Raising a lower bound one Pauli string at a time: two C–H σ bonds and one C–N σ bond of the anion C[N-]N

The anion CH₅N₂⁻ (SMILES C[N-]N, with its heavy atoms numbered from the left). Bond lengths in Å: C–N2 1.38; C–H5 1.16; C–H6 1.15. We keep 6 electrons in 6 localized RHF/6-31G orbitals, and freeze the other 20. Filled in the mean field: 1 = σ(C–N2), 2 = σ(C–H6), 3 = σ(C–H5). Empty: 4 = σ*(C–H5), 5 = σ*(C–H6), 6 = σ*(C–N2).

We keep only the states in which each of the orbital pairs (1, 6), (2, 5) and (3, 4) holds one up and one down electron. Each electron is then a qubit, which is 0 in the first orbital of its pair and 1 in the second. Qubits 1, 2 and 3 are the pairs' up electrons, and 4, 5 and 6 their down electrons. Leaving out states can only raise the energy, so a lower bound for these qubits is not one for the whole active space. In Pauli strings, with rounded coefficients in millihartree and without its constant or any very small terms, H is defined as the average of this sum and its image under the exchange of qubits 1 ↔ 4, 2 ↔ 5 and 3 ↔ 6:
−9 X1 − 1092 Z1 + 41 X2 − 797 Z2 + 44 X3 − 781 Z3 + 46 X1X2 + 2 X1Z2 − 2 Y1Y2 + 2 Z1X2 + 45 X1X3 + 2 X1Z3 − 2 Y1Y3 + 2 Z1X3 + 169 X1X4 + 8 X1Z4 + 15 Z1Z4 + 73 X1X5 + 73 X1X6 − 3 X1Z6 + 58 X2X3 − 11 X2Z3 − 2 Y2Y3 − 10 Z2X3 + 3 Z2Z3 + 153 X2X5 − 16 X2Z5 + 13 Z2Z5 + 85 X2X6 − 15 X2Z6 − 12 Z2X6 + 3 Z2Z6 + 152 X3X6 − 24 X3Z6 + 13 Z3Z6

E₀ is the lowest eigenvalue of this H. Its energy is linear in the moments, the expectation values of Pauli strings. As H is real, we can take the state to be real, so that strings with an odd number of Y's have moment zero. We also average the state over the exchange, so that a string and its image have the same moment. Minimizing ⟨H⟩ over all values of the moments that meet a chosen set of necessary conditions is a semidefinite program, and gives a lower bound (the moment or sum-of-squares hierarchy, or bootstrap).

The conditions that we impose are:
- Box bounds: every moment is within ±1.
- The square O†O has ⟨O†O⟩ ≥ 0 for every real combination O of the operators in a chosen basis, so that their moment matrix ⟨A†B⟩ is positive semidefinite. The basis can hold 1 and any string on one or two qubits, times i if it has an odd number of Y's. Products follow from X² = Y² = Z² = 1, XY = iZ, YZ = iX and ZX = iY. A moment enters the program when it first appears in H or in a condition, so a larger basis can bring new unknowns. So we test a candidate on the known part of its matrix, leaving out the operators whose products with it are new moments.

This H is small enough to diagonalize, so we do that first. To make a trial state, we take the main kets of the exact lowest state, and optimize and round their amplitudes. This trial state, which we don't normalize, gives an upper bound. Its kets give the qubits in order, with Z = 1 on 0 and Z = −1 on 1.
ψ = 500|000000⟩ − 48|001001⟩ − 47|010010⟩ − 38|100100⟩ − 11|001010⟩ − 11|010001⟩ − 8|010100⟩ − 8|001100⟩ − 8|100010⟩ − 8|100001⟩ − 5|011000⟩ − 5|000011⟩ + 5|011011⟩ + 4|110110⟩ + 4|101101⟩ − 3|110000⟩ − 3|101000⟩ − 3|000110⟩ − 3|000101⟩ + |101110⟩ + |011110⟩ + |110101⟩ + |011101⟩ + |110011⟩ + |101011⟩
Its energy is U ≈ −2669.927, and its correlation energy, counted from its first ket, is 47. By the gap we mean U minus the lower bound, and by a gain or loss a rise or fall of the lower bound. We also use E₀ to judge our progress and decide when to stop.

We start with these operators in the basis:
Basis: 1, Z1, X2, Z2, X3, Z3, Z4, X5, Z5, X6, Z6, X1X2, X1X3, X1X4, X1X5, X1X6, X2X3, X2X4, X2X5, X2X6, X3X4, X3X5, X3X6, X4X5, X4X6, X5X6
The bound is then −2702.4.

At each step we look for single operators or small groups that would rule out the current minimizer, and shortlist them, mainly by cheap estimates that use ψ. We try each candidate by solving again, and keep the one that raises the bound most per operator. Those that we show or work through are picked afterwards: the winner, and a sample that favours large gains and violations. Choices are made before rounding, and ties or very near ties are broken arbitrarily. Gains, losses and computed bounds follow from the rounded gaps, so a very small gain or loss shows as zero. Moments, matrix entries, weights and other diagnostics are each rounded from unrounded values, so they can disagree in the last digits, or show as zero when small. Numbers are computed in floating point unless they are called proved. Proved bounds are rounded outwards, and the windows between them come from the printed numbers, as do percentages. By the minimizer we mean the optimal moments, taken near their analytic centre if they aren't unique.

In tables, O combines the new operators, and perhaps some already in the basis, so that its square has a negative average at the minimizer.

Step 1. The gap is 32.5. We try 29 candidates, and show 8.
The off-diagonal moments that lower the minimizer's energy most, relative to ψ, are ⟨X1Z4⟩ = −1 (0.00 in ψ; coefficient 8 in ⟨H⟩, counting every term with this moment), ⟨X1⟩ = 0.65 (0.00 in ψ; coefficient −9 in ⟨H⟩) and ⟨X1Z6⟩ = 1 (0.00 in ψ; coefficient −3 in ⟨H⟩).
add | O | ⟨O†O⟩ | in ψ | gain
X1 | X1 + Z3 − Z6 | −3.0 | 1.0 | 19.7
X4 | Z3 − X4 − Z6 | −3.0 | 1.0 | 19.7
iY1Z4 | Z1 − 0.7 Z4 + 0.7 iY1Z4 | −0.82 | 0.58 | 7.8
Z1X4 | Z1 − Z1X4 − 1.1 | −2.5 | 1.0 | 12.8
Z1X5 | Z1X5 − 0.9 X5 + 0.9 X4X5 | −2.0 | 0.84 | 11.9
X1Z6, Z4Z6 | X1Z6 + Z4Z6 − 1 | −2.9 | 1.1 | 16.2
Z1X6 | Z1X6 − 0.9 X6 + 0.9 X4X6 | −2.0 | 0.84 | 12.0
iY2X3 | Z3 + iY2X3 − 0.6 Z6 + 0.6 X2X3 | −1.6 | 0.30 | 6.9
We keep X1.

The dual solution is a certificate: it writes ⟨H⟩ as the bound plus nonnegative terms, such as weighted squares. A term's slack is its value in ψ, so the slacks add up to the gap and show where the bound, or ψ, falls short. In a tight certificate, an operator's square can therefore have a large weight only if the operator nearly annihilates ψ. A certificate's split into squares isn't unique, so squares that we quote in different places can come from different splits.

Step 2. The gap is 12.75. We try 29 candidates, and show 9.
(a) The minimizer has ⟨Y2Y3⟩ = 1 (0.03 in ψ; coefficient −2 in ⟨H⟩) and ⟨Z3Z6⟩ = 0.99. For O = Z3 − 0.7 Z6 + 0.7 iY2X3,
⟨O†O⟩ = 1.98 − 1.4⟨Z3Z6⟩ − 1.4⟨Y2Y3⟩ = 1.98 − 1.39 − 1.40 = −0.81, against 0.54 in ψ.
Adding iY2X3 would constrain ⟨Y2Y3⟩, whose box-bound term has slack 1.9. It gains 6.43.
(b) The minimizer has ⟨Z2⟩ = 0.98 and ⟨X2X3Z6⟩ = −0.02. For O = Z6 + iY5X6 − 0.6 Z3 + 0.6 X5X6,
⟨O†O⟩ = 2.72 − 2⟨Y2Y3⟩ − 1.2⟨Z3Z6⟩ − 1.2⟨Z2⟩ − 0.72⟨X2X3Z6⟩ = 2.72 − 2.00 − 1.19 − 1.18 + 0.01 = −1.64, against 0.30 in ψ.
Adding iY5X6 would constrain ⟨Y2Y3⟩, whose box-bound term has slack 1.9. It gains 6.51.
Gains from other candidates: Z1Z2 → 1.95; Y1Y3 → 1.96; iX2Y3 → 6.26; iX4Y5 → 2.42; iY4X5 → 2.44; iX4Y6 → 2.49; iX5Y6 → 6.33.
We keep iY5X6. To see why iY5X6 and X5X6 go together, note that iY5X6|000000⟩ = −X5X6|000000⟩. So this ket of ψ is annihilated by iY5X6 + X5X6. Its square averages to 0.039 in ψ, against 1.0 for iY5X6 alone. The new certificate has iY5X6 in the square of X5X6 + 0.98 iY5X6 + 0.19 X2X6 − 0.11 + …, with weight 111.

Step 3. The gap is 6.24. We try 29 candidates, and show 8.
Terms with most slack, taking at most one from each block: 2.0(1 − ⟨Y1Y2⟩) has 2.0; 2.0(1 − ⟨Y1Y3⟩) has 2.0; the square of Z3 + 0.71 Z2 + 0.57 Z4 − 3.06 + … with weight 34 has 1.0.
Off the diagonal, the energy is lowered most by ⟨Y1Y2⟩ = 1 (0.02 in ψ; coefficient −2 in ⟨H⟩), ⟨Y1Y3⟩ = 1 (0.02 in ψ; coefficient −2 in ⟨H⟩) and ⟨X3Z6⟩ = 0.07 (0.00 in ψ; coefficient −24 in ⟨H⟩).
The minimizer has ⟨Y1Y2⟩ = 1 (0.02 in ψ; coefficient −2 in ⟨H⟩), ⟨X1X2⟩ = −0.01 and ⟨Z1Z2⟩ = 0.97. For O = iZ1Y2 − 0.7 X1 + 0.7 X2,
⟨O†O⟩ = 1.98 − 1.4⟨Y1Y2⟩ − 1.4⟨Z1Z2⟩ − 0.98⟨X1X2⟩ = 1.98 − 1.40 − 1.36 + 0.01 = −0.77, against 0.60 in ψ.
Adding iZ1Y2 would bring in 9 new moments, and constrain ⟨Y1Y2⟩, whose box-bound term has slack 2.0. It gains 2.15.
Other candidates:
add | O | ⟨O†O⟩ | in ψ | gain
iX1Y2 | Z1 − 0.7 Z4 + 0.7 iX1Y2 | −0.81 | 0.56 | 2.05
iY1X2 | Z2 − 0.7 Z5 + 0.7 iY1X2 | −0.81 | 0.56 | 2.11
iY1Z2 | iY1Z2 + 0.7 X1 − 0.7 X2 | −0.77 | 0.60 | 2.09
iY1Z2, iZ2Y3 | iY1Z2 + 0.6 X1 − 0.6 X2 − 0.6 iZ2Y3 | −1.5 | 0.90 | 4.16
iX4Y6 | Z4 + iX4Y6 − 0.6 Z1 + 0.6 X4X6 | −1.6 | 0.32 | 2.42
iY4X6 | iY4X6 + 0.6 Z6 + 0.6 X4X6 − 0.6 iY5X6 | −1.5 | 0.87 | 4.34
Y4Y6 | Z4 + Y4Y6 − 1.4 | −1.6 | 1.1 | 1.95
We keep iY4X6. Note that iY4X6|000000⟩ = −X4X6|000000⟩. So this ket of ψ is annihilated by iY4X6 + X4X6. Its square averages to 0.025 in ψ, against 1.0 for iY4X6 alone. The new certificate has iY4X6 in the square of X4X6 + 0.99 iY4X6 + 0.15 X1X6 − 0.05 + …, with weight 184.

If a square averages to −v at the minimizer, forcing it up to zero should raise the bound by about kv²/2, where k is its stiffness. A new operator often gains more than that, since it allows other squares too. One extra solve gives the stiffness of every square: 1/k = gᵀ(∇²Φ)⁻¹g, where g is the gradient of that average with respect to the independent moments, and Φ = −μ Σ log det is the interior-point solver's barrier, summed over the blocks and scalar inequalities, at the central path's point with μ = gap/200. These estimates can be a poor guide, so we leave them out at steps where box bounds account for much of the gap, and out of a step's table, or its set of worked examples, if that has an estimate far above the gap.

Step 4. The gap is 1.898. We try 29 candidates, and show 9.
Off the diagonal, the energy is lowered most by ⟨X3Z6⟩ = 0.05 (0.00 in ψ; coefficient −24 in ⟨H⟩), ⟨X2Z5⟩ = 0.04 (0.00 in ψ; coefficient −16 in ⟨H⟩) and ⟨X2Z6⟩ = 0.04 (0.00 in ψ; coefficient −15 in ⟨H⟩).
The minimizer has ⟨X1X2X4⟩ = −0.60 (0.00 in ψ; coefficient 0 in ⟨H⟩), ⟨Z2Z3⟩ = 0.96 and ⟨X2X5⟩ = −0.18. For O = X2 + 0.8 iY2Z3 + 0.7 X1X4 + 0.5 X5,
⟨O†O⟩ = 2.38 − 1.6⟨Z2Z3⟩ + 2.1⟨X1X2X4⟩ + ⟨X2X5⟩ = 2.38 − 1.54 − 1.26 − 0.18 = −0.60, against 0.66 in ψ.
Adding iY2Z3 would bring in 10 new moments, and give the enlarged matrix the lowest eigenvalue −0.28, whose eigenvector's square has stiffness 18, which suggests a gain of 0.71. It gains 0.410.
Other candidates:
add | lowest eigenvector of the enlarged matrix | eigenvalue −v | eigenvector's square in ψ | k | kv²/2 | gain
iY1 | 0.7 X1 + 0.5 iY1 + 0.4 X4X5 + 0.3 X2X4 + … | −0.38 | 0.28 | 12 | 0.87 | 0.511
iY2 | 0.7 X2 + 0.5 iY2 + 0.4 X1X4 + 0.3 X5 + … | −0.30 | 0.28 | 20 | 0.90 | 1.082
iY5 | 0.7 X5 + 0.5 iY5 + 0.4 X1X4 + 0.3 X2 + … | −0.30 | 0.28 | 19 | 0.86 | 1.120
iZ1Y2 | 0.5 X2 + 0.5 iZ1Y2 + 0.3 Z4 + 0.3 Z1 + … | −0.091 | 0.023 | 300 | 1.2 | 0.641
iY1X4 | 0.7 X1X4 + 0.5 iY1X4 + 0.4 X2 + 0.4 X5 + … | −0.37 | 0.26 | 12 | 0.82 | 0.488
iY4X5 | 0.7 X4X5 + 0.5 iY4X5 + 0.5 X1 + 0.2 X2X4 + … | −0.26 | 0.31 | 17 | 0.57 | 0.579
iZ4Y5 | 0.5 X5 + 0.5 iZ4Y5 + 0.3 Z1 + 0.3 Z4 + … | −0.092 | 0.022 | 280 | 1.2 | 0.643
iY5Z6 | 0.7 X5 + 0.5 iY5Z6 + 0.4 X1X4 + 0.3 X2 + … | −0.28 | 0.30 | 18 | 0.71 | 0.412
We keep iY5. Note that iY5|000000⟩ = −X5|000000⟩. So this ket of ψ is annihilated by iY5 + X5. Its square averages to 0.039 in ψ, against 1.0 for iY5 alone. The new certificate has iY5 in the square of X5 + 0.98 iY5 + 0.11 X2X5 + 0.73 + …, with weight 54, and its cross terms with iY5 supply −11 of the coefficient −16 of ⟨X2Z5⟩ in ⟨H⟩.

Step 5. The gap is 0.778. We try 29 candidates, and show 10.
Terms with most slack: the square of Z3 − 0.96 Z6 + 0.42 Z2 − 1.42 + … with weight 88 has 0.37.
The minimizer has ⟨X3Z6⟩ = 0.047 (0.00 in ψ; coefficient −24 in ⟨H⟩), ⟨X3⟩ = 0.011, ⟨Z3⟩ = 0.980 and ⟨Z3Z6⟩ = 0.994. For O = X3 + iY3Z6 − 0.7 Z3 + 0.7,
⟨O†O⟩ = 2.98 − 2⟨Z3Z6⟩ + 1.4⟨X3⟩ − 1.4⟨X3Z6⟩ − 0.98⟨Z3⟩ = 2.9800 − 1.9880 + 0.0154 − 0.0658 − 0.9604 = −0.0188, against 0.027 in ψ.
Adding iY3Z6 would bring in 6 new moments, and give eigenvalue −0.025 and stiffness 1200, so we expect 0.38. It gains 0.466.
Other candidates:
add | eigenvector | −v | in ψ | k | kv²/2 | gain
iY6 | 0.6 Z3 − 0.5 X6 − 0.5 iY6 − 0.2 Z4 + … | −0.025 | 0.0027 | 1300 | 0.41 | 0.505
iY1X2 | 0.7 X1X2 + 0.5 iY1X2 + 0.4 X4X5 + 0.2 X2X4 + … | −0.23 | 0.20 | 1.4 | 0.037 | 0.077
iZ1Y3 | 0.6 Z6 − 0.4 X3 − 0.4 Z3 − 0.4 iZ1Y3 + … | −0.011 | 0.0073 | 1800 | 0.11 | 0.178
X2Z4 | 0.6 X5 + 0.5 iY5 + 0.5 X2Z4 − 0.4 X2 + … | −0.053 | 0.0079 | 68 | 0.10 | 0.035
X3Z6 | 0.5 X3 − 0.5 X3Z6 − 0.5 Z6 + 0.5 + … | −0.032 | 0.0013 | 790 | 0.40 | 0.425
Z3X6 | 0.5 X6 − 0.5 Z3X6 − 0.5 Z3 + 0.5 + … | −0.032 | 0.0013 | 790 | 0.40 | 0.419
iY4X5 | 0.7 X4X5 + 0.5 iY4X5 + 0.4 X1X2 + 0.2 X1X5 + … | −0.23 | 0.20 | 1.4 | 0.037 | 0.089
iZ4Y5 | 0.8 iY5 + 0.5 X5 − 0.3 iZ4Y5 + 0.1 X2 + … | −0.0042 | 0.0023 | 6600 | 0.058 | 0.033
iZ4Y6 | 0.6 Z3 − 0.4 X6 − 0.4 Z6 − 0.4 iZ4Y6 + … | −0.011 | 0.0072 | 1800 | 0.11 | 0.179
We keep iY6. Note that iY6|000000⟩ = −X6|000000⟩. So this ket of ψ is annihilated by iY6 + X6. Its square averages to 0.040 in ψ, against 1.0 for iY6 alone. The new certificate has iY6 in the square of iY6 + 0.99 X6 − 0.75 iY5 + 1.21 + …, with weight 65.

Step 6. The gap is 0.273. We try 29 candidates, and show 7.
Off the diagonal, the energy is lowered most by ⟨X3Z6⟩ = 0.006 (0.000 in ψ; coefficient −24 in ⟨H⟩), ⟨X1X5⟩ = −0.0313 (−0.0294 in ψ; coefficient 73 in ⟨H⟩) and ⟨X1Z4⟩ = −0.016 (0.000 in ψ; coefficient 8 in ⟨H⟩).
add | eigenvector | −v | in ψ | k | kv²/2 | gain
iY1X2 | 0.7 X1X2 + 0.5 iY1X2 + 0.4 X4X5 + 0.2 X2X4 + … | −0.23 | 0.20 | 1.8 | 0.048 | 0.058
X1Z4 | 0.5 X5 + 0.5 iY5 + 0.4 X1Z4 − 0.4 X1 + … | −0.015 | 0.014 | 590 | 0.066 | 0.075
iY1X4 | 0.7 X1X4 + 0.6 iY1X4 + 0.4 X2X5 + 0.1 Z1 + … | −0.22 | 0.19 | 2.0 | 0.048 | 0.067
X2Z4 | 0.6 X5 + 0.5 iY5 + 0.5 X2Z4 − 0.4 X2 + … | −0.053 | 0.0078 | 89 | 0.13 | 0.032
iX2Y5 | 0.7 X2X5 + 0.6 iX2Y5 + 0.4 X1X4 + 0.1 Z5 + … | −0.22 | 0.18 | 2.0 | 0.048 | 0.062
X4Z5, iY4Z5 | 0.7 X4Z5 + 0.7 iY4Z5 + 0.2 X1 + 0.1 X5 + … | −0.029 | 0.0089 | 240 | 0.10 | 0.067
iY4X5 | 0.7 X4X5 + 0.5 iY4X5 + 0.4 X1X2 + 0.2 X1X5 + … | −0.23 | 0.20 | 1.8 | 0.048 | 0.068
We keep X1Z4.

Step 7. The gap is 0.198. We try 30 candidates, and show 10.
The minimizer has ⟨X1X2Z4X5⟩ = −0.044 (0.00 in ψ; coefficient 0 in ⟨H⟩), ⟨Z1⟩ = 0.987, ⟨Z2⟩ = 0.981 and ⟨X1X2X5⟩ = 0.003. For O = X1 − X1Z4 − 0.9 X2X5 − 0.85 iX2Y5,
⟨O†O⟩ = 3.5325 − 2⟨Z1⟩ − 1.8⟨X1X2X5⟩ + 1.8⟨X1X2Z4X5⟩ − 1.53⟨Z2⟩ = 3.533 − 1.974 − 0.005 − 0.079 − 1.501 = −0.026, against 0.057 in ψ.
Adding iX2Y5 would bring in the new moments ⟨Y2Y5⟩, ⟨Y2Y3X5⟩ and ⟨Y1Y2X3X5⟩, and give eigenvalue −0.024 and stiffness 1.9, so we expect 0.001. It gains 0.044.
Gains from other candidates: iX1Y2 → 0.033; iY1Z4 → 0.017; Z1X4 → 0.018; Z1X5 → 0.003; iX1Y6 → 0.015; iX2Y3 → 0.017; iY2X5 → 0.039; iX4Y5 → 0.042; iY4X5 → 0.040.
We keep iX2Y5. Note that iX2Y5|000000⟩ = −X2X5|000000⟩. So this ket of ψ is annihilated by iX2Y5 + X2X5. Its square averages to 0.039 in ψ, against 1.0 for iX2Y5 alone. The new certificate has iX2Y5 in the square of iX2Y5 + 0.99 X2X5 + 0.18 Z5 + 0.11 Z4 + …, with weight 215, and its cross terms with iX2Y5 supply 76 of the coefficient 153 of ⟨X2X5⟩ in ⟨H⟩.

Step 8. The gap is 0.154. We try 30 candidates, and show 8.
Off the diagonal, the energy is lowered most by ⟨X3Z6⟩ = 0.006 (0.000 in ψ; coefficient −24 in ⟨H⟩), ⟨Z2X6⟩ = 0.006 (0.000 in ψ; coefficient −12 in ⟨H⟩), ⟨X1X6⟩ = −0.0302 (−0.0294 in ψ; coefficient 73 in ⟨H⟩) and ⟨Z2X3⟩ = 0.006 (0.000 in ψ; coefficient −10 in ⟨H⟩).
add | eigenvector | −v | in ψ | k | kv²/2 | gain
X1Z2, X1Z5 | 0.5 Z1 − 0.4 X1Z2 + 0.4 X1Z5 − 0.4 X6 + … | −0.0026 | 0.0010 | 1100 | 0.004 | 0.009
Z1X5 | 0.6 X4X6 + 0.5 iY4X6 + 0.5 Z1X5 + 0.3 iY5 + … | −0.032 | 0.0078 | 3.3 | 0.002 | 0.003
iX1Y6 | 0.5 X1X6 + 0.5 iX1Y6 + 0.4 Z3 − 0.3 Z5 + … | −0.0041 | 0.00008 | 1000 | 0.008 | 0.019
iY1X6 | 0.5 X1X6 + 0.5 iY1X6 + 0.4 Z3 − 0.4 Z5 + … | −0.0036 | 0.00007 | 950 | 0.006 | 0.019
iY2X3 | 0.5 X2X3 + 0.5 iY2X3 + 0.5 X1Z4 − 0.4 X1 + … | −0.031 | 0.0062 | 4.9 | 0.002 | 0.005
iX3Y6 | 0.6 iX3Y6 + 0.6 X3X6 + 0.4 X1Z4 − 0.4 X1 + … | −0.0082 | 0.0042 | 11 | <0.001 | 0.051
iX4Y5 | 0.5 X4X5 + 0.5 iX4Y5 − 0.4 X5 − 0.4 iY5 + … | −0.0053 | 0.00018 | 930 | 0.013 | 0.020
iY4X5 | 0.5 X4X5 + 0.5 iY4X5 + 0.4 Z1 − 0.3 X5 + … | −0.0033 | 0.00008 | 3400 | 0.019 | 0.023
We keep iX3Y6. The new certificate has iX3Y6 in the square of iX3Y6 + 0.98 X3X6 − 0.26 Z1 + 0.23 Z6 + …, with weight 291, and its cross terms with iX3Y6 supply 133 of the coefficient 152 of ⟨X3X6⟩ in ⟨H⟩.

With 8 operators added, the bound is −2670.030 and the gap is 0.103. We stop here, because little is left to gain in this way.

Putting every allowed operator into the basis would leave a gap of 0.059.

To see which of the first 7 choices still matter, we take each out of the final basis in turn:
operators | gain when added | loss if removed now
X1 | 19.7 | 0.058
iY5X6 | 6.51 | 1.970
iY4X6 | 4.34 | 3.96
iY5 | 1.120 | 0.190
iY6 | 0.505 | 0.409
X1Z4 | 0.075 | 0.061
iX2Y5 | 0.044 | 0.066

The sum-of-squares certificate for the conditions that we chose, rounded to rational numbers and verified in exact arithmetic, proves E₀ ≥ −2670.031. These are some of its main squares:
weight | operator | slack
449 | Z1 − 0.17 iX3Y6 − 0.17 X3X6 − 1.01 + … | 0.018
278 | iX3Y6 + 0.98 X3X6 + 0.28 Z4 − 0.32 + … | 0.027
263 | iX2Y5 + 0.99 X2X5 + 0.18 Z5 + 0.13 Z4 + … | 0.023
53 | Z2 − 0.48 Z3 + 0.3 X5 − 0.75 + … | 0.005
38 | X4X6 + 0.99 iY4X6 + 0.15 X1X6 + 0.13 Z4 + … | 0.004
38 | Z6 + 0.63 Z5 − 0.59 X6 − 1.59 + … | 0.011

With the trial state, we have proved −2670.031 ≤ E₀ ≤ −2669.927, a window of 0.104, or 0.22% of ψ's correlation energy. Our earlier diagonalization gave E₀ ≈ −2669.986, so the lower bound is off by 0.045 and the upper by 0.059.